Raising a lower bound a few operators at a time: 6 electrons in 5 orbitals of dihydroxycarbene with its O1–C and C–O3 bonds stretched to 2.20 Å, with one electron removed

Dihydroxycarbene (CH₂O₂, SMILES O[C]O, with its heavy atoms numbered from the left), with its O1–C and C–O3 bonds stretched from 1.29 to 2.20 Å. Bond lengths in Å: O1–H4 0.99. We keep 6 electrons in 5 atom-centred combinations of RHF/cc-pVDZ orbitals, and freeze the other 18. They are 1 = sp(O1→H4), 2 = s(H4), 3 = p(O1), 4 = s(C), 5 = p(C).

Let a_p and b_p remove an up and a down electron from orbital p, and E_pq = a_p†a_q + b_p†b_q. Then H = Σ h_pq E_pq + ½ Σ (pq|rs) (E_pq E_rs − δ_qr E_ps) is defined by these rounded integrals, with h_pq = h_qp and (pq|rs) = (qp|rs) = (rs|pq). Any others are set to zero. That can drop small repulsion integrals, apart from their mean field, which we add to h. With that and the rounding, this H is only a model of the active space. Energies are in millihartree.
h11 = −3423, h22 = −2150, h33 = −2940, h44 = −2269, h55 = −1928, h12 = −438, h14 = −7, h24 = −13
(11|11) = 1056, (11|22) = 541, (11|33) = 776, (11|44) = 217, (11|55) = 221, (22|22) = 759, (22|33) = 424, (22|44) = 175, (22|55) = 181, (33|33) = 771, (33|44) = 223, (33|55) = 227, (44|44) = 626, (44|55) = 581, (55|55) = 607
(12|12) = 20, (13|13) = 77, (23|23) = 8, (45|45) = 117
(11|12) = 2, (11|14) = 8, (11|24) = −4, (11|35) = −8, (22|12) = 41, (22|14) = 3, (22|24) = −6, (33|12) = −12, (33|14) = 5, (33|24) = −2, (33|35) = −7, (44|35) = −6, (55|35) = −5
(13|15) = −2, (13|23) = 5, (13|45) = 2, (23|45) = 2, (34|45) = −2

Here we take one electron away, and keep the same orbitals and geometry.

E₀ is the lowest energy of this finite-basis H for 5 electrons with total spin 1/2. ⟨H⟩ is linear in the moments γ_pq = ⟨E_pq⟩ and Γ(pq|rs) = ⟨E_pq E_rs⟩ − δ_qr γ_ps, the spin-free one- and two-electron reduced density matrices (RDMs). As H is real, we can take the state to be real, with γ_pq = γ_qp and Γ(pq|rs) = Γ(rs|pq) = Γ(qp|sr). Minimizing ⟨H⟩ over all values of the moments that meet a chosen set of necessary conditions is a semidefinite program, and gives a lower bound (the variational 2-RDM method, or bootstrap).

Our operators are the excitations E_pq, the triplet excitations M_pq = √6 b_p†a_q, the singlet pairs S_pq = b_q a_p + b_p a_q, the triplet pairs T_pq = √6 a_q a_p, the hole pairs S† and T†, and c_p = √2 a_p and c†. The square roots only clear fractions. Averaging a state over all directions of its spin leaves γ and Γ unchanged, so we always do so, for trial states too. Then γ and Γ determine the averages of our operators' products. Normal ordering gives
⟨E_pq†E_rs⟩ = δ_pr γ_qs + Γ(qp|rs)
⟨M_pq†M_rs⟩ = 3δ_pr γ_qs − Γ(qp|rs) − 2Γ(qs|rp)
⟨S_pq†S_rs⟩ = Γ(pr|qs) + Γ(ps|qr)
⟨T_pq†T_rs⟩ = Γ(pr|qs) − Γ(ps|qr)
For holes, add 2δ_pq w_rs + 2δ_rs w_pq − δ_ps w_rq − δ_rq w_ps to each Γ(pq|rs), where w = δ − γ.

The N-representability conditions that we impose are:
- Sum rules, two for the number of electrons and one for the total spin: Σ γ_pp = 5, Σ_r Γ(pq|rr) = 4γ_pq and Σ Γ(pq|qp) = −4.
- Box bounds: 0 ≤ γ_pp ≤ 2, 0 ≤ Γ(pp|qq) ≤ 4, and any other γ is within ±1 and Γ within ±2.
- ⟨A†A⟩ ≥ 0 for each single operator A above.
- The square O†O has ⟨O†O⟩ ≥ 0 for every real combination O of the operators in a chosen basis, so that their moment matrix ⟨A†B⟩ is positive semidefinite. It has a block for each type of operator, and the constant 1 counts as type E. Complete blocks give the P (S, T), Q (S†, T†) and G (E, M) conditions.

This H is small enough to diagonalize, so we do that first. To make a trial state, we take the main kets of the exact lowest state, and optimize and round their amplitudes. This trial state, which we don't normalize, gives an upper bound. In its kets, pq creates the singlet pair a_p†b_q† + a_q†b_p†, pp creates a_p†b_p†, and a lone p creates a_p†.
ψ = 100|11 44 3⟩ + 62|12 44 3⟩ + 24|22 44 3⟩ − 16|11 55 3⟩ − 10|12 55 3⟩ + 4|13 44 2⟩ − 4|22 55 3⟩ + 3|11 24 3⟩ + 3|11 44 5⟩ − 2|14 22 3⟩ + |12 44 5⟩
Its energy is U ≈ −10412.201, and its correlation energy, counted from the determinant of its most occupied natural orbitals, is 31. The orbitals hold 1.53, 0.47, 1.00, 1.95 and 0.05 electrons. By the gap we mean U minus the lower bound, and by a gain or loss a rise or fall of the lower bound. We also solve with complete blocks beforehand, and use that bound and E₀ to judge our progress and decide when to stop.

We start with the operators that come nearest to annihilating ψ, those whose ⟨A†A⟩ in ψ is under 0.7 times its average over all states with this number and spin:
Block E: all but the constant, E11, E12, E21, E23, E24, E31, E34, E44, E51, E53 and E54
Block M: M12, M13, M15, M25, M32, M35, M41, M42, M43, M44, M45, M55
Block S: S15, S22, S23, S25, S33, S35, S45, S55
Block S†: S11†, S13†, S14†, S24†, S33†, S34†, S44†, S45†
Block T: all but T13, T14, T24 and T34
Block T†: all but T15†, T23†, T25† and T35†
Block c: c2, c5
Block c†: c1†, c4†
The bound is then −11627.

At each step we look for single operators or small groups that would rule out the current minimizer, and shortlist them, mainly by cheap estimates that use ψ. We try each candidate by solving again, and keep the one that raises the bound most per operator. Those that we show or work through are picked afterwards: the winner, and a sample that favours large gains and violations. Choices are made before rounding, and ties or very near ties are broken arbitrarily. Gains, losses and computed bounds follow from the rounded gaps, so a very small gain or loss shows as zero. Moments, matrix entries, weights and other diagnostics are each rounded from unrounded values, so they can disagree in the last digits, or show as zero when small. Numbers are computed in floating point unless they are called proved. Proved bounds are rounded outwards, and the windows between them come from the printed numbers, as do percentages. By the minimizer we mean the optimal moments, taken near their analytic centre if they aren't unique.

The dual solution is a certificate: it writes ⟨H⟩ as the bound plus nonnegative terms, such as weighted squares. A term's slack is its value in ψ, so the slacks add up to the gap and show where the bound, or ψ, falls short. In a tight certificate, an operator's square can therefore have a large weight only if the operator nearly annihilates ψ. A certificate's split into squares isn't unique, so squares that we quote in different places can come from different splits.

Step 1. The gap is 1215. We try 51 candidates, and show 13.
(a) The minimizer has γ35 = 0.98 (0.02 in ψ; coefficient 0 in ⟨H⟩), Γ(33|35) = −0.49 (0.00 in ψ; coefficient −14 in ⟨H⟩, counting every term with this moment), Γ(33|55) = 1.17 (0.05 in ψ), γ33 = 1.14, γ55 = 1.00, Γ(33|33) = 0.28 and Γ(35|53) = 0.59. For O = M35 − 0.8 M33,
⟨O†O⟩ = [3γ55 − 2Γ(33|55) − Γ(35|53)] + 0.64[3γ33 − 3Γ(33|33)] − 1.6[3γ35 − 3Γ(33|35)] = 0.07 + 1.65 − 7.06 = −5.34, against 1.9 in ψ.
Adding M33 would constrain Γ(12|33) and Γ(13|32), whose box-bound terms have slack 33 + 16 = 49. It gains 23.
(b) The minimizer has Γ(11|12) = 1.98 (0.67 in ψ; coefficient 4 in ⟨H⟩), γ11 = 1.21, γ12 = 1, γ22 = 0.65, Γ(11|11) = 0.42 and Γ(12|21) = 0.00. For O = E12 − 0.8 E11,
⟨O†O⟩ = [γ22 + Γ(12|21)] + 0.64[γ11 + Γ(11|11)] − 1.6[γ12 + Γ(11|12)] = 0.65 + 1.04 − 4.77 = −3.08, against 0.16 in ψ.
Adding E11 and E12 would constrain Γ(12|22), γ12, Γ(12|33), Γ(11|24) and Γ(11|35), whose box-bound terms have slack 169 + 141 + 33 + 32 + 26 = 401. They gain 460, and separately they gain 187 and 203.
(c) The minimizer has Γ(45|45) = −2 (−0.32 in ψ; coefficient 117 in ⟨H⟩), Γ(44|44) = 0 (1.95 in ψ) and Γ(55|55) = 0.03. For O = S44 + S55,
⟨O†O⟩ = 2Γ(44|44) + 2Γ(55|55) + 4Γ(45|45) = 0.00 + 0.06 − 8.00 = −7.94, against 2.7 in ψ.
Adding S44 would constrain Γ(45|45) and Γ(34|54), whose box-bound terms have slack 197 + 8 = 205. It gains 241.
Gains from other candidates: the constant → 62; E12 → 203; E12, E21 and E44 → 660; E31 → 22; M22 → 107; M34 → 10; M54 → 125; S14 → 0; S35† → 44; S55† → 236.
We keep S44, which takes a singlet pair from s(C).

Step 2. The gap is 974. We try 51 candidates, and show 8.
(a) The minimizer has Γ(11|12) = 1.98 (0.67 in ψ; coefficient 4 in ⟨H⟩), γ11 = 1.21, γ12 = 1, γ22 = 0.65, Γ(11|11) = 0.41 and Γ(12|21) = 0.00. For O = E12 − 0.8 E11,
⟨O†O⟩ = [γ22 + Γ(12|21)] + 0.64[γ11 + Γ(11|11)] − 1.6[γ12 + Γ(11|12)] = 0.65 + 1.04 − 4.77 = −3.08, against 0.16 in ψ.
Adding E11 and E12 would constrain Γ(12|22), γ12, Γ(12|33), Γ(11|24) and Γ(11|35), whose box-bound terms have slack 169 + 141 + 33 + 32 + 25 = 400. They gain 418, and separately they gain 150 and 203.
(b) The minimizer has Γ(13|32) = −2 (−0.39 in ψ; coefficient 10 in ⟨H⟩), Γ(12|33) = 2 (0.84 in ψ; coefficient −24 in ⟨H⟩), Γ(11|33) = 0.70, Γ(13|31) = −0.35, Γ(22|33) = 0.96 and Γ(23|32) = −0.55. For O = T13 − 0.9 T23,
⟨O†O⟩ = [Γ(11|33) − Γ(13|31)] + 0.81[Γ(22|33) − Γ(23|32)] − 1.8[Γ(12|33) − Γ(13|32)] = 1.05 + 1.22 − 7.20 = −4.93, against 0.66 in ψ.
Adding T13 would constrain Γ(12|33), Γ(11|35) and Γ(13|32), whose box-bound terms have slack 33 + 25 + 16 = 74. It gains 42.
(c) The minimizer has Γ(13|15) = 2 (0.00 in ψ; coefficient −4 in ⟨H⟩), Γ(11|55) = 2.00 (0.08 in ψ), γ33 = 1.14 and Γ(15|51) = −1.00. For O = M51 + 0.9 M13,
⟨O†O⟩ = [3γ11 − 2Γ(11|55) − Γ(15|51)] + 0.81[3γ33 − 2Γ(11|33) − Γ(13|31)] − 5.4Γ(13|15) = 0.63 + 1.92 − 10.80 = −8.25, against 5.1 in ψ.
Adding M51 would constrain Γ(13|15) and Γ(13|45), whose box-bound terms have slack 8 + 8 = 16. It gains 10. The new minimizer satisfies this square mainly by moving Γ(13|15) from 2 to 0.26.
Gains from other candidates: E12 → 203; E54 → 16; M22 → 108; M31 → 8; S12† and S22† → 296.
We keep E11 and E12. The operator E11 − 1.8 E12 takes an electron from the antibonding combination of sp(O1→H4) and s(H4), φ1 − 1.8φ2 (where φ_p is orbital p), which holds only 0.012 electrons. So its square averages to only 0.049 in ψ, against 2.7 for E11 alone. The new certificate has E11 in the square of E55 + 0.88 E12 − 0.78 E33 − 0.67 E11 + …, with weight 75.

Step 3. The gap is 556. We try 47 candidates, and show 8.
Terms with most slack, taking at most one from each block: the square of E55 − 0.64 E33 + 0.62 E12 − 0.57 E11 + … with weight 90 has 125; 421(1 − γ12) has 69.
(a) The minimizer has γ12 = 1 (0.84 in ψ; coefficient −876 in ⟨H⟩), γ22 = 0.51, Γ(12|21) = 0.35, Γ(12|22) = 0.22 and Γ(22|22) = 0.00. For O = E12 + 0.5 E22 − 1.1,
⟨O†O⟩ = [γ22 + Γ(12|21)] + 0.25[γ22 + Γ(22|22)] + 1.21 + Γ(12|22) − 2.2γ12 − 1.1γ22 = 0.86 + 0.13 + 1.21 + 0.22 − 2.20 − 0.56 = −0.34, against 0.023 in ψ.
Adding the constant gains 302.
(b) The minimizer has Γ(13|15) = 2 (0.00 in ψ; coefficient −4 in ⟨H⟩), γ11 = 1.40, γ55 = 0.75, Γ(11|33) = 0.98, Γ(11|55) = 0.95, Γ(13|31) = −0.49 and Γ(15|51) = −0.48. For O = M15 + 0.9 M31,
⟨O†O⟩ = [3γ55 − 2Γ(11|55) − Γ(15|51)] + 0.81[3γ11 − 2Γ(11|33) − Γ(13|31)] − 5.4Γ(13|15) = 0.83 + 2.21 − 10.80 = −7.76, against 1.9 in ψ.
Adding M31 gains 27.
(c) The minimizer has Γ(12|12) = −2 (0.27 in ψ; coefficient 20 in ⟨H⟩) and Γ(11|11) = 0.80. For O = S22 + 0.8 S11,
⟨O†O⟩ = 2Γ(22|22) + 1.28Γ(11|11) + 3.2Γ(12|12) = 0.00 + 1.02 − 6.40 = −5.38, against 2.4 in ψ.
Adding S11 gains 47.
Gains from other candidates: E51 → 11; M21 → 32; S12 → 13; S22† → 39; T24 → 3.
We keep the constant.

Step 4. The gap is 254.3. We try 43 candidates, and show 11.
Slack in each block or other part of the certificate, leaving out any that rounds to zero: box bounds 156, E 51, M 16, S 16, S† 13, T 1, T† 1.
Terms with most slack: 427(1 − γ12) has 70; 20(2 + Γ(12|12)) has 45.
(a) The minimizer has Γ(12|12) = −2 (0.27 in ψ; coefficient 20 in ⟨H⟩), γ11 = 1.48, γ22 = 0.51, Γ(11|22) = 0.51 and Γ(12|21) = 0.51. For O = M12 − 0.8 M21,
⟨O†O⟩ = [3γ22 − 2Γ(11|22) − Γ(12|21)] + 0.64[3γ11 − 2Γ(11|22) − Γ(12|21)] + 4.8Γ(12|12) = 0.00 + 1.86 − 9.60 = −7.74, against 3.6 in ψ.
Adding M21 would constrain Γ(12|12), whose box-bound term has slack 45. It gains 38.9.
(b) The minimizer has Γ(13|15) = 2 (0.00 in ψ; coefficient −4 in ⟨H⟩), γ55 = 0.09, Γ(11|33) = 1.46, Γ(11|55) = 0.15, Γ(13|31) = −0.93 and Γ(15|51) = −0.08. For O = M15 + 0.8 M31,
⟨O†O⟩ = [3γ55 − 2Γ(11|55) − Γ(15|51)] + 0.64[3γ11 − 2Γ(11|33) − Γ(13|31)] − 4.8Γ(13|15) = 0.05 + 1.57 − 9.60 = −7.98, against 1.5 in ψ.
Adding M31 would constrain γ12, Γ(13|32), Γ(13|15) and Γ(13|45), whose box-bound terms have slack 70 + 16 + 8 + 8 = 102. It gains 23.8.
(c) The minimizer has Γ(23|54) = −2 (0.00 in ψ; coefficient 4 in ⟨H⟩), γ33 = 1.04, Γ(22|33) = 0.62, Γ(23|32) = −0.38, Γ(24|53) = 0, Γ(44|55) = 0.03 and Γ(45|54) = −0.03. For O = M45 − 0.6 M23,
⟨O†O⟩ = [3γ55 − 2Γ(44|55) − Γ(45|54)] + 0.36[3γ33 − 2Γ(22|33) − Γ(23|32)] + 1.2[Γ(23|54) + 2Γ(24|53)] = 0.24 + 0.81 − 2.40 = −1.35, against 1.0 in ψ.
Adding M23 would constrain Γ(13|32) and Γ(23|54), whose box-bound terms have slack 16 + 8 = 24. It gains 0.2. The new minimizer satisfies this square mainly by moving Γ(24|53) from 0 to 1.19.
Gains from other candidates: E21 → 167.7; E23 → 25.4; M51 → 9.6; M54 → 0.7; S11 → 46.8; S34 → 2.5; S22† → 38.9; T13 → 14.8.
We keep E21, which moves an electron from sp(O1→H4) to s(H4). The operator E21 − 1.8 E22 takes an electron from the antibonding combination of sp(O1→H4) and s(H4), φ1 − 1.8φ2, which holds only 0.012 electrons. So its square averages to only 0.081 in ψ, against 1.9 for E21 alone. The new certificate has E21 in the square of E11 + 0.74 E21 − 0.47 E22 − 2.44 + …, with weight 143, and its cross terms with E21 supply −619 of the coefficient −876 of γ12 in ⟨H⟩.

Step 5. The gap is 86.6. We try 40 candidates, and show 12.
Slack by part: box bounds 40, E 28, M 5, S 4, S† 8, T 2.
Terms with most slack: 10(2 + Γ(13|32)) has 16; the square of E13 + 0.59 E25 + 0.1 E32 − 0.08 E15 + … with weight 48 has 10; 4.0(2 − Γ(13|15)) has 8.
(a) The minimizer has Γ(13|45) = −2 (0.00 in ψ; coefficient 4 in ⟨H⟩), γ44 = 1.88, γ55 = 0.09, Γ(11|55) = 0.13, Γ(15|43) = 0, Γ(15|51) = −0.07, Γ(33|44) = 1.98 and Γ(34|43) = −0.88. For O = M15 − 0.7 M34,
⟨O†O⟩ = [3γ55 − 2Γ(11|55) − Γ(15|51)] + 0.49[3γ44 − 2Γ(33|44) − Γ(34|43)] + 1.4[2Γ(13|45) + Γ(15|43)] = 0.08 + 1.25 − 5.60 = −4.27, against 1.5 in ψ.
Adding M34 would constrain Γ(13|45), whose box-bound term has slack 8. It gains 3.9.
(b) The minimizer has Γ(13|32) = −2 (−0.39 in ψ; coefficient 10 in ⟨H⟩), γ33 = 1.03, Γ(13|31) = −0.99 and Γ(23|32) = −0.21. For O = E13 + 0.8 E23,
⟨O†O⟩ = [γ33 + Γ(13|31)] + 0.64[γ33 + Γ(23|32)] + 1.6Γ(13|32) = 0.04 + 0.52 − 3.20 = −2.64, against 0.08 in ψ.
Adding E23 would constrain Γ(13|32) and Γ(23|54), whose box-bound terms have slack 16 + 8 = 24. It gains 26.3.
(c) The minimizer has Γ(11|33) = 1.50, Γ(12|33) = 0.89 and Γ(22|33) = 0.53. For O = T23 − 0.7 T13,
⟨O†O⟩ = [Γ(22|33) − Γ(23|32)] + 0.49[Γ(11|33) − Γ(13|31)] − 1.4[Γ(12|33) − Γ(13|32)] = 0.74 + 1.22 − 4.05 = −2.09, against 0.09 in ψ.
Adding T13 would constrain Γ(13|32), whose box-bound term has slack 16. It gains 14.9.
Gains from other candidates: E31 → 24.1; M31 → 21.8; M33 → 16.4; M51 → 9.9; M53 → 8.8; S11 → 7.2; S14 → 0.1; S23† → 19.1; T14 → 2.6.
We keep E23, which moves an electron from p(O1) to s(H4). The operator E23 + 1.8 E13 puts an electron into the bonding combination of s(H4) and sp(O1→H4), φ2 + 1.8φ1, which already holds 1.99 electrons. So its square averages to only 0.029 in ψ, against 0.80 for E23 alone. The new certificate has E23 in the square of E13 + 0.4 E45 + 0.25 E25 + 0.2 E23 + …, with weight 25, and its cross terms with E23 supply all of the coefficient 10 of Γ(13|32) in ⟨H⟩.

In tables, O combines the new operators, and perhaps some already in the basis, so that its square has a negative average at the minimizer.

Step 6. The gap is 60.3. We try 39 candidates, and show 8.
Slack by part: box bounds 16, single operators 1, E 27, M 5, S 4, S† 6, T 1.
Terms with most slack: the square of E12 + 0.78 E22 − 0.45 E11 − 0.41 + … with weight 193 has 9; 4.0(2 − Γ(13|15)) has 8.
The off-diagonal moments that lower the minimizer's energy most, relative to ψ, are γ12 = 0.857 (0.836 in ψ; coefficient −876 in ⟨H⟩), Γ(13|31) = −0.99 (−0.80 in ψ; coefficient 77 in ⟨H⟩) and Γ(45|45) = −0.39 (−0.32 in ψ; coefficient 117 in ⟨H⟩).
add | O | ⟨O†O⟩ | in ψ | gain
E31 | E15 − 0.9 E31 | −3.2 | 0.60 | 19.5
M11 | M12 − 0.3 M11 | −0.14 | 0.017 | 16.5
M31 | M15 + 0.8 M31 | −8.0 | 1.5 | 8.0
M53 | M55 − 0.2 M53 | −0.16 | 0.091 | 5.4
M54 | M45 + 0.6 M13 − 0.4 M54 | −0.35 | 0.60 | 0.2
S11 | S35 − 0.8 S11 | −5.1 | 1.5 | 7.4
S13 | S23 − 0.9 S13 | −0.58 | 0.068 | 4.6
S35† | S11† − 0.9 S35† | −6.4 | 0.92 | 8.9
We keep E31, which moves an electron from sp(O1→H4) to p(O1). The operator E31 − 1.8 E32 takes an electron from the antibonding combination of sp(O1→H4) and s(H4), φ1 − 1.8φ2, which holds only 0.012 electrons. So its square averages to only 0.030 in ψ, against 0.73 for E31 alone. The new certificate has E31 in the square of E32 − 0.94 E31 − 0.18 E43 + 0.11 E15 + …, with weight 19, and its cross terms with E31 supply all of the coefficient −4 of Γ(13|15) in ⟨H⟩.

If a square averages to −v at the minimizer, forcing it up to zero should raise the bound by about kv²/2, where k is its stiffness. A new operator often gains more than that, since it allows other squares too. One extra solve gives the stiffness of every square: 1/k = gᵀ(∇²Φ)⁻¹g, where g is the gradient of that average with respect to the independent moments, and Φ = −μ Σ log det is the interior-point solver's barrier, summed over the blocks and scalar inequalities, at the central path's point with μ = gap/200. These estimates can be a poor guide, so we leave them out at steps where box bounds account for much of the gap, and out of a step's table, or its set of worked examples, if that has an estimate far above the gap.

Step 7. The gap is 40.8. We try 37 candidates, and show 9.
Slack by part: E 25.6, M 5.8, S 2.9, S† 2.6, T 3.6, T† 0.3.
(a) The minimizer has Γ(23|45) = −0.17 (0.00 in ψ; coefficient 4 in ⟨H⟩), Γ(45|45) = −0.41 (−0.32 in ψ; coefficient 117 in ⟨H⟩), Γ(45|54) = −0.032 (−0.001 in ψ; coefficient 117 in ⟨H⟩), γ22 = 0.51, γ44 = 1.87, γ55 = 0.095, Γ(23|32) = −0.05 and Γ(23|54) = −0.02. For O = E45 + 0.3 E32 + 0.2 E54,
⟨O†O⟩ = [γ55 + Γ(45|54)] + 0.09[γ22 + Γ(23|32)] + 0.04[γ44 + Γ(45|54)] + 0.6Γ(23|45) + 0.4Γ(45|45) + 0.12Γ(23|54) = 0.063 + 0.041 + 0.074 − 0.102 − 0.164 − 0.002 = −0.090, against 0.028 in ψ.
Adding E54 would give the enlarged matrix the lowest eigenvalue −0.11, whose eigenvector's square has stiffness 310, which suggests a gain of 1.9. It gains 3.2.
(b) The minimizer has Γ(11|22) = 0.501 (0.41 in ψ), Γ(12|21) = 0.50 (0.40 in ψ; coefficient 20 in ⟨H⟩), γ22 = 0.512, Γ(12|22) = 0.159 and Γ(22|22) = 0.02. For O = M12 + 0.3 M22,
⟨O†O⟩ = [3γ22 − 2Γ(11|22) − Γ(12|21)] + 0.09[3γ22 − 3Γ(22|22)] − 1.8Γ(12|22) = 0.034 + 0.133 − 0.286 = −0.119, against 0.016 in ψ.
Adding M22 would give eigenvalue −0.15 and stiffness 1500, so we expect 17. It gains 17.2.
Gains from other candidates: M11 → 16.2; M53 → 6.4; S11 → 0.1; S12† → 2.1; S23† → 0.7; S35† → 5.7; T34 → 3.2.
We keep M22, which flips the spin in s(H4). The operator M22 + 1.8 M12 puts an electron into the bonding combination of s(H4) and sp(O1→H4), φ2 + 1.8φ1, which already holds 1.99 electrons. So its square averages to only 0.11 in ψ, against 1.2 for M22 alone. The new certificate has M22 in the square of M12 + 0.38 M22 + 0.15 M35 + 0.08 M42 + …, with weight 153.

Step 8. The gap is 23.56. We try 39 candidates, and show 12.
(a) The minimizer has γ35 = 0.26 (0.02 in ψ; coefficient 0 in ⟨H⟩) and Γ(13|52) = −0.09 (−0.01 in ψ; coefficient 0 in ⟨H⟩). For A = M12, B = M35, C = M22 and D = M33,
⟨A†A⟩ = 3γ22 − 2Γ(11|22) − Γ(12|21) = 0.19
⟨A†B⟩ = −Γ(12|53) − 2Γ(13|52) = −0.058, ⟨B†B⟩ = 3γ55 − 2Γ(33|55) − Γ(35|53) = 0.20
⟨A†C⟩ = −3Γ(12|22) = −0.49, ⟨B†C⟩ = −Γ(22|35) − 2Γ(23|52) = 0.07, ⟨C†C⟩ = 3γ22 − 3Γ(22|22) = 1.30
⟨A†D⟩ = −Γ(12|33) − 2Γ(13|32) = −0.19, ⟨B†D⟩ = 3γ35 − 3Γ(33|35) = 0.74, ⟨C†D⟩ = −Γ(22|33) − 2Γ(23|32) = −0.39, ⟨D†D⟩ = 3γ33 − 3Γ(33|33) = 2.85
So O = A − 0.9B + 0.5C + 0.4D has ⟨O†O⟩ = −0.16, against 0.44 in ψ.
Adding M33 would give eigenvalue −0.081 and stiffness 240, so we expect 0.79. It gains 1.60.
(b) The minimizer has γ35 = 0.26 (0.02 in ψ; coefficient 0 in ⟨H⟩), γ33 = 1.032, γ55 = 0.09, Γ(33|33) = 0.08, Γ(33|35) = 0.01, Γ(33|55) = 0.05 and Γ(35|53) = −0.02. For O = S33† + 0.5 S35†,
⟨O†O⟩ = [4 − 4γ33 + 2Γ(33|33)] + 0.25[2 − γ33 − γ55 + Γ(33|55) + Γ(35|53)] + [2Γ(33|35) − 2γ35] = 0.03 + 0.23 − 0.50 = −0.24, against 0.20 in ψ.
Adding S35† would give eigenvalue −0.25 and stiffness 0.71, so we expect 0.02. It gains 4.71.
(c) The minimizer has Γ(11|24) = 0.21 (0.08 in ψ; coefficient −8 in ⟨H⟩), Γ(12|21) = 0.427 (0.402 in ψ; coefficient 20 in ⟨H⟩), Γ(12|41) = −0.14 (−0.06 in ψ; coefficient 0 in ⟨H⟩), Γ(11|22) = 0.427, Γ(11|44) = 2.83 and Γ(14|41) = −1.41. For O = T12 − 0.1 T14,
⟨O†O⟩ = [Γ(11|22) − Γ(12|21)] + 0.01[Γ(11|44) − Γ(14|41)] − 0.2[Γ(11|24) − Γ(12|41)] = 0.000 + 0.042 − 0.070 = −0.028, against 0.024 in ψ.
Adding T14 would give eigenvalue −0.031 and stiffness 89, so we expect 0.04. It gains 1.75.
Gains from other candidates: E24 → 0.97; E53 → 4.66; E54 → 3.53; M21 → 2.61; M53 → 4.53; S11 → 0.13; S13 → 0.35; S34 → 3.89; T23† → 1.04.
We keep S35†, which puts a singlet pair into p(O1) and p(C).

Step 9. The gap is 18.85. We try 41 candidates, and show 13.
Terms with most slack: the square of E22 + 0.78 E12 + 0.7 E11 − 2.92 + … with weight 288 has 4.4; the square of S33† + 0.39 S11† + 0.17 S35† + 0.14 S24† + … with weight 46 has 1.5.
(a) The minimizer has Γ(23|32) = −0.021 (−0.20 in ψ; coefficient 8 in ⟨H⟩), Γ(22|33) = 0.532 (0.47 in ψ), γ11 = 1.51, γ12 = 0.844, γ22 = 0.493, Γ(11|33) = 1.50, Γ(12|33) = 0.867, Γ(13|31) = −0.93 and Γ(13|32) = −0.323. For O = M32 − 0.4 M31,
⟨O†O⟩ = [3γ22 − 2Γ(22|33) − Γ(23|32)] + 0.16[3γ11 − 2Γ(11|33) − Γ(13|31)] − 0.8[3γ12 − 2Γ(12|33) − Γ(13|32)] = 0.436 + 0.394 − 0.897 = −0.067, against 0.058 in ψ.
Adding M31 would give eigenvalue −0.10 and stiffness 28, so we expect 0.14. It gains 1.41.
(b) The minimizer has Γ(23|32) = −0.02 (−0.20 in ψ; coefficient 8 in ⟨H⟩) and Γ(12|12) = 0.21 (0.27 in ψ; coefficient 20 in ⟨H⟩). For A = M22, B = M12, C = M21 and D = M33,
⟨A†A⟩ = 3γ22 − 3Γ(22|22) = 1.32
⟨A†B⟩ = −3Γ(12|22) = −0.492, ⟨B†B⟩ = 3γ22 − 2Γ(11|22) − Γ(12|21) = 0.19
⟨A†C⟩ = 3γ12 − 3Γ(12|22) = 2.04, ⟨B†C⟩ = −3Γ(12|12) = −0.63, ⟨C†C⟩ = 3γ11 − 2Γ(11|22) − Γ(12|21) = 3.23
⟨A†D⟩ = −Γ(22|33) − 2Γ(23|32) = −0.49, ⟨B†D⟩ = −Γ(12|33) − 2Γ(13|32) = −0.22, ⟨C†D⟩ = −Γ(12|33) − 2Γ(13|32) = −0.22, ⟨D†D⟩ = 3γ33 − 3Γ(33|33) = 2.81
So O = A + 0.9B − 0.4C + 0.2D has ⟨O†O⟩ = −0.20, against 0.086 in ψ.
Adding M21 and M33 would give eigenvalue −0.10 and stiffness 450, so we expect 2.3. They gain 6.88, and separately they gain 3.26 and 2.84.
(c) The minimizer has γ33 = 1.04 (1.00 in ψ) and Γ(13|32) = −0.32 (−0.39 in ψ; coefficient 10 in ⟨H⟩). For A = T13† and B = T23†,
⟨A†A⟩ = 6 − 3γ11 − 3γ33 + Γ(11|33) − Γ(13|31) = 0.80
⟨A†B⟩ = −3γ12 + Γ(12|33) − Γ(13|32) = −1.34, ⟨B†B⟩ = 6 − 3γ22 − 3γ33 + Γ(22|33) − Γ(23|32) = 1.96
So O = A + 0.7B has ⟨O†O⟩ = −0.12, against 0.058 in ψ.
Adding T23† would give eigenvalue −0.089 and stiffness 610, so we expect 2.4. It gains 2.58.
Gains from other candidates: E53 → 1.00; E54 → 2.70; M11 and M21 → 5.24; M11, M21 and M33 → 9.61; M21 → 3.26; M23 → 0.26; M33 → 2.84; S12 → 0.80; S23† → 2.02; S55† → 2.74.
We keep M21 and M33. To see why M22 and M21 go together, note that M22|12 44 3⟩ = M21|11 44 3⟩. These kets have amplitudes 62 and 100 in ψ, so they cancel in M22 − 0.62 M21. Its square averages to 0.011 in ψ, against 1.2 for M22 alone. The new certificate has M21 in the square of M12 + 0.98 M22 − 0.36 M21 + 0.07 M33 + …, with weight 75, and its cross terms with M21 supply −159 of the coefficient −876 of γ12 in ⟨H⟩.

Step 10. The gap is 11.97. We try 34 candidates, and show 10.
Off the diagonal, the energy is lowered most by Γ(45|45) = −0.36 (−0.32 in ψ; coefficient 117 in ⟨H⟩), Γ(11|35) = 0.28 (0.04 in ψ; coefficient −16 in ⟨H⟩) and Γ(13|31) = −0.85 (−0.80 in ψ; coefficient 77 in ⟨H⟩).
add | lowest eigenvector of the enlarged matrix | eigenvalue −v | eigenvector's square in ψ | k | kv²/2 | gain
E34 | 0.8 E15 + 0.5 E25 + 0.2 E32 − 0.1 E34 + … | −0.013 | 0.016 | 280 | 0.02 | 0.11
E54 | 0.8 E45 + 0.4 E13 + 0.3 E23 + 0.2 E54 + … | −0.089 | 0.045 | 770 | 3.0 | 2.36
M11 | 0.8 M11 + 0.4 M21 + 0.3 M42 + 0.2 M41 + … | −0.14 | 0.024 | 85 | 0.83 | 2.73
M53 | 0.9 M55 + 0.2 M12 − 0.2 M53 + 0.1 M42 + … | −0.070 | 0.050 | 16 | 0.04 | 2.11
S14 | 0.8 S35 − 0.4 S33 − 0.3 S22 + 0.08 S14 + … | −0.0078 | 0.037 | 7.3 | <0.01 | 0.06
S12† | 0.6 S11† + 0.5 S33† − 0.4 S14† + 0.3 S12† + … | −0.048 | 0.012 | 230 | 0.26 | 0.65
S23† | 0.9 S13† + 0.4 S23† + 0.2 S34† + … | −0.044 | 0.0063 | 760 | 0.74 | 1.44
S55† | S44† + 0.2 S55† + 0.2 S11† + 0.1 S24† + … | −0.12 | 0.006 | 2.2 | 0.02 | 1.85
T24 | 0.7 T12 − 0.7 T35 − 0.2 T24 | −0.045 | 0.063 | 320 | 0.32 | 1.22
T23† | 0.8 T13† + 0.5 T23† − 0.2 T34† − 0.1 T45† | −0.032 | 0.016 | 650 | 0.33 | 0.49
We keep M11, which flips the spin in sp(O1→H4). Note that M11|12 44 3⟩ = −M21|11 44 3⟩. These kets have amplitudes 62 and 100 in ψ, so they cancel in M11 + 0.62 M21. Its square averages to 0.007 in ψ, against 1.2 for M11 alone. The new certificate has M11 in the square of M11 − 0.82 M12 + 0.6 M21 − 0.31 M22 + …, with weight 67, and its cross terms with M11 supply −327 of the coefficient −876 of γ12 in ⟨H⟩.

Step 11. The gap is 9.24. We try 36 candidates, and show 11.
Terms with most slack: the square of E11 + 0.88 E22 + 0.8 E33 − 2.9 + … with weight 418 has 2.0; the square of S33† + 0.28 S11† + 0.15 S35† + 0.04 S24† + … with weight 68 has 1.4; the square of S55 + 0.2 S44 − 0.04 S33 + … with weight 145 has 0.7.
(a) The minimizer has Γ(24|24) = 0.16 (0.00 in ψ; coefficient 0 in ⟨H⟩) and Γ(14|24) = 0.04 (0.00 in ψ; coefficient 0 in ⟨H⟩). For A = M42, B = M14 and C = M24,
⟨A†A⟩ = 3γ22 − 2Γ(22|44) − Γ(24|42) = 0.07
⟨A†B⟩ = −3Γ(14|24) = −0.11, ⟨B†B⟩ = 3γ44 − 2Γ(11|44) − Γ(14|41) = 1.37
⟨A†C⟩ = −3Γ(24|24) = −0.47, ⟨B†C⟩ = −2Γ(12|44) − Γ(14|42) = −2.45, ⟨C†C⟩ = 3γ44 − 2Γ(22|44) − Γ(24|42) = 4.42
So O = A + 0.9B + 0.6C has ⟨O†O⟩ = −0.64, against 0.12 in ψ.
Adding M14 and M24 would give eigenvalue −0.32 and stiffness 0.93, so we expect 0.05. They gain 1.23, and separately they gain 1.04 and 0.94.
(b) The minimizer has Γ(11|24) = 0.16 (0.08 in ψ; coefficient −8 in ⟨H⟩), Γ(12|41) = −0.13 (−0.06 in ψ; coefficient 0 in ⟨H⟩), Γ(12|21) = 0.410 (0.402 in ψ; coefficient 20 in ⟨H⟩), Γ(11|22) = 0.413, Γ(11|44) = 2.93 and Γ(14|41) = −1.46. For O = T12 − 0.07 T14,
⟨O†O⟩ = [Γ(11|22) − Γ(12|21)] + 0.0049[Γ(11|44) − Γ(14|41)] − 0.14[Γ(11|24) − Γ(12|41)] = 0.0030 + 0.0215 − 0.0406 = −0.0161, against 0.010 in ψ.
Adding T14 would give eigenvalue −0.017 and stiffness 2900, so we expect 0.42. It gains 0.70.
(c) The minimizer has Γ(23|45) = −0.11 (0.00 in ψ; coefficient 4 in ⟨H⟩), Γ(45|54) = −0.031 (−0.001 in ψ; coefficient 117 in ⟨H⟩), γ22 = 0.48, γ44 = 1.93, γ55 = 0.074, Γ(23|32) = −0.17, Γ(23|54) = −0.02 and Γ(45|45) = −0.37. For O = E45 + 0.3 E32 + 0.2 E54,
⟨O†O⟩ = [γ55 + Γ(45|54)] + 0.09[γ22 + Γ(23|32)] + 0.04[γ44 + Γ(45|54)] + 0.6Γ(23|45) + 0.4Γ(45|45) + 0.12Γ(23|54) = 0.043 + 0.028 + 0.076 − 0.066 − 0.148 − 0.002 = −0.069, against 0.028 in ψ.
Adding E54 would give eigenvalue −0.085 and stiffness 250, so we expect 0.90. It gains 2.98.
Gains from other candidates: M14 → 1.04; M52 → 0.02; S11 → 0.02; S34 → 0.38; S12† → 0.40; S12† and S22† → 0.47; S22† → 0.36; T24 → 0.46.
We keep E54, which moves an electron from s(C) to p(C). Note that E45|11 55 3⟩ = E54|11 44 3⟩. These kets have amplitudes −16 and 100 in ψ, so they cancel in E45 + 0.16 E54. Its square averages to 0.00016 in ψ, against 0.052 for E45 alone. The new certificate has E54 in the square of E45 + 0.18 E54 − 0.03 E43 + 0.03 E13 + …, with weight 182, and its cross terms with E54 supply 65 of the coefficient 117 of Γ(45|45) in ⟨H⟩.

Step 12. The gap is 6.26. We try 37 candidates, and show 12.
Terms with most slack: the square of S33† + 0.24 S11† + 0.12 S35† + 0.03 S24† + … with weight 81 has 1.0; the square of E11 + 0.77 E22 + 0.7 E33 − 2.65 + … with weight 581 has 0.9; the square of M12 + 0.41 M21 + 0.28 M11 + 0.1 M42 + … with weight 89 has 0.5.
(a) The minimizer has Γ(12|35) = −0.10 (0.01 in ψ; coefficient 0 in ⟨H⟩) and Γ(11|35) = 0.19 (0.04 in ψ; coefficient −16 in ⟨H⟩). For A = E12, B = E11, C = E22 and D = E53,
⟨A†A⟩ = γ22 + Γ(12|21) = 0.883
⟨A†B⟩ = γ12 + Γ(11|12) = 1.509, ⟨B†B⟩ = γ11 + Γ(11|11) = 2.637
⟨A†C⟩ = Γ(12|22) = 0.159, ⟨B†C⟩ = Γ(11|22) = 0.41, ⟨C†C⟩ = γ22 + Γ(22|22) = 0.54
⟨A†D⟩ = Γ(12|35) = −0.099, ⟨B†D⟩ = Γ(11|35) = 0.19, ⟨C†D⟩ = Γ(22|35) = −0.04, ⟨D†D⟩ = γ33 + Γ(35|53) = 0.97
So O = A − 0.6B + 0.2C + 0.2D has ⟨O†O⟩ = −0.041, against 0.040 in ψ.
Adding E53 would give eigenvalue −0.044 and stiffness 360, so we expect 0.35. It gains 1.44.
(b) The minimizer has γ24 = 0.10 (0.05 in ψ; coefficient −26 in ⟨H⟩) and Γ(12|41) = −0.12 (−0.06 in ψ; coefficient 0 in ⟨H⟩). For A = M12, B = M21 and C = M14,
⟨A†A⟩ = 3γ22 − 2Γ(11|22) − Γ(12|21) = 0.190
⟨A†B⟩ = −3Γ(12|12) = −0.790, ⟨B†B⟩ = 3γ11 − 2Γ(11|22) − Γ(12|21) = 3.34
⟨A†C⟩ = 3γ24 − 2Γ(11|24) − Γ(12|41) = 0.124, ⟨B†C⟩ = −3Γ(12|14) = 0.04, ⟨C†C⟩ = 3γ44 − 2Γ(11|44) − Γ(14|41) = 1.37
So O = A + 0.24B − 0.1C has ⟨O†O⟩ = −0.010, against 0.0092 in ψ.
Adding M14 would give eigenvalue −0.037 and stiffness 410, so we expect 0.28. It gains 0.93.
Gains from other candidates: E24 → 0.86; M14 and M24 → 1.11; M23 → 0.08; S12† → 0.54; S12† and S22† → 0.59; S22† → 0.50; T14 → 0.62; T24 → 0.47; T15† and T25† → 0.30; T23† → 0.09.
We keep E53, which moves an electron from p(O1) to p(C).

Step 13. The gap is 4.82. We try 29 candidates, and show 7.
Slack by part: E 2.24, M 1.08, S 0.17, S† 1.08, T 0.25.
Off the diagonal, the energy is lowered most by Γ(45|45) = −0.334 (−0.316 in ψ; coefficient 117 in ⟨H⟩), Γ(13|13) = −0.021 (0.000 in ψ; coefficient 77 in ⟨H⟩) and Γ(13|31) = −0.823 (−0.802 in ψ; coefficient 77 in ⟨H⟩).
add | eigenvector | −v | in ψ | k | kv²/2 | gain
E24 | 0.6 E14 + 0.5 E35 − 0.5 E42 + 0.4 E24 + … | −0.094 | 0.012 | 12 | 0.05 | 0.82
M14, M24 | 0.6 M42 + 0.6 M14 + 0.4 M24 − 0.2 M41 + … | −0.22 | 0.034 | 0.80 | 0.02 | 0.92
M53 | 0.9 M55 + 0.2 M12 + 0.1 M22 − 0.06 M53 + … | −0.010 | 0.0069 | 3900 | 0.20 | 0.38
S12† | 0.8 S11† + 0.3 S44† + 0.3 S33† + 0.3 S12† + … | −0.051 | 0.024 | 90 | 0.12 | 0.68
S22† | 0.8 S11† + 0.6 S44† − 0.2 S22† + 0.1 S14† + … | −0.10 | 0.045 | 5.4 | 0.03 | 0.54
T14 | T12 + 0.2 T35 − 0.06 T14 | −0.017 | 0.012 | 3000 | 0.43 | 0.67
T25† | T45† + 0.06 T25† + … | −0.012 | 0.0044 | 970 | 0.07 | 0.09
We keep E24, which moves an electron from s(C) to s(H4). The new certificate has E24 in the square of E22 + 0.98 E11 − 0.04 E24 − 2.59 + …, with weight 618.

Step 14. The gap is 4.00. We try 32 candidates.
As a check, we then solve for each operator not yet in block E, with these gains: E34 → 0.02; E44 → 0.00; E51 → 0.14.
And for each not yet in block M: M14 → 0.42; M23 → 0.01; M24 → 0.44; M31 → 0.04; M34 → 0.00; M51 → 0.00; M52 → 0.00; M53 → 0.40; M54 → 0.41.
And for each not yet in block S: S11 → 0.01; S12 → 0.02; S13 → 0.01; S14 → 0.01; S24 → 0.00; S34 → 0.00.
And for each not yet in block S†: S12† → 0.65; S15† → 0.00; S22† → 0.55; S23† → 0.01; S25† → 0.00; S55† → 0.17.
And for each not yet in block T: T13 → 0.00; T14 → 0.28; T24 → 0.22; T34 → 0.00.
And for each not yet in block T†: T15† → 0.03; T23† → 0.00; T25† → 0.05; T35† → 0.00.
The best of these is also the best of our candidates. We keep S12†, which puts a singlet pair into sp(O1→H4) and s(H4). Note that S11†|22 44 3⟩ = −S12†|12 44 3⟩. These kets have amplitudes 24 and 62 in ψ, so they cancel in S11† + 0.39 S12†. Its square averages to 0.0001 in ψ, against 0.13 for S11† alone. The new certificate has S12† in the square of S11† + 0.85 S33† + 0.36 S12† + 0.03 S24† + …, with weight 16.

With 16 operators added, the bound is −10415.55 and the gap is 3.35. We stop here to keep the program small.

To judge what completing one block would gain, we can add up kv²/2 over the negative eigenvectors that it would have at the last minimizer:
block | lowest eigenvalue | Σ kv²/2 | gain
E | −0.028 | <0.01 | 0.05
M | −0.052 | 0.31 | 1.10
S | −0.051 | <0.01 | 0.86
S† | −0.025 | 0.07 | 0.68
T | −0.014 | 0.02 | 0.44
T† | −0.0049 | <0.01 | 0.00
Completing every block, which gives all of P, Q and G, would leave a gap of 1.543. Adding the T1 and T2 conditions as well, ⟨O†O + OO†⟩ ≥ 0 for every cubic O, would leave 0.217.

To see which of the first 13 choices still matter, we take each out of the final basis in turn:
operators | gain when added | loss if removed now
S44 | 241 | 12.60
E11, E12 | 418 | 342
1 | 302 | 270.9
E21 | 167.7 | 15.88
E23 | 26.3 | 5.59
E31 | 19.5 | 0.76
M22 | 17.2 | 0.69
S35† | 4.71 | 0.76
M21, M33 | 6.88 | 8.63
M11 | 2.73 | 1.67
E54 | 2.98 | 2.94
E53 | 1.44 | 1.58
E24 | 0.82 | 0.79

Every eigenstate is also stationary, with ⟨[H, E_pq]⟩ = 0, which is linear in the same moments.
This is what the most violated of these conditions would have gained at step 3, where the gap was 556 and our choice gained 302:
condition | value at the minimizer | gain
⟨[H, E12]⟩ = 0 | −482 | 52
⟨[H, E14]⟩ = 0 | −80 | 0
⟨[H, E24]⟩ = 0 | 153 | 0
⟨[H, E35]⟩ = 0 | −338 | 6
Imposing them for all p and q gains 63 at that step, 0.20 with the final basis, and 0.000 with complete blocks.

A cheaper search takes the candidate with the highest score per operator at each step, without trying the others. Let −v be the lowest eigenvalue that the candidate's block would have at the minimizer, and s the average in ψ of that eigenvector's square. To offset the factors √6, we divide the violations in blocks M, T and T† by 3 before comparing them. From the same start, each score picks up to 13 operators, and stops sooner if it finds no candidate that fits. These are its picks, and the gap after each:
By the violation v: S35† → 1171; S12 → 1014; S44 → 780; S11 → 741; E23 → 717; S12† → 583; E34 → 569; S22† → 476; E44 → 290.8; S13 → 282.3; E11 → 132.3; E21 → 48.9; S55† → 38.6.
By the relative violation v/(v + s): E12 → 1012; S23† → 984; E31 → 926; M31 → 903; S35† → 884; T23† → 733; S12† → 698; S13 → 668; E23 → 651; T13 → 576; S22† → 467; E21 → 381; S55† → 150.9.
By their product v²/(v + s): S35† → 1171; S12 → 1014; S44 → 780; S11 → 741; E23 → 717; S12† → 583; E51 → 564; S22† → 467; E44 → 279.8; S24 → 273.5; S13 → 268.5; E11 → 103.1; S14 → 77.8.
The search above left 6.26 after 13 operators.

The sum-of-squares certificate for the conditions that we chose, rounded to rational numbers and verified in exact arithmetic, proves E₀ ≥ −10415.56. These are some of its main squares:
weight | operator | slack
809 | E11 + 0.73 E22 + 0.59 E33 − 2.44 + … | 0.45
206 | M12 − 0.29 M11 + 0.23 M22 − 0.08 M21 + … | 0.37
201 | E22 + 0.71 E12 − 0.23 E21 − 0.77 + … | 0.20
92 | S55 + 0.17 S44 − 0.04 S35 + … | 0.03
53 | M11 + 0.89 M21 − 0.47 M22 − 0.04 M33 + … | 0.36
18 | M22 − 0.61 M21 + 0.18 M44 + 0.06 M35 + … | 0.14

With the trial state, we have proved −10415.56 ≤ E₀ ≤ −10412.20, a window of 3.36, or 11% of ψ's correlation energy. Our earlier diagonalization gave E₀ ≈ −10412.40, so the lower bound is off by 3.16 and the upper by 0.20.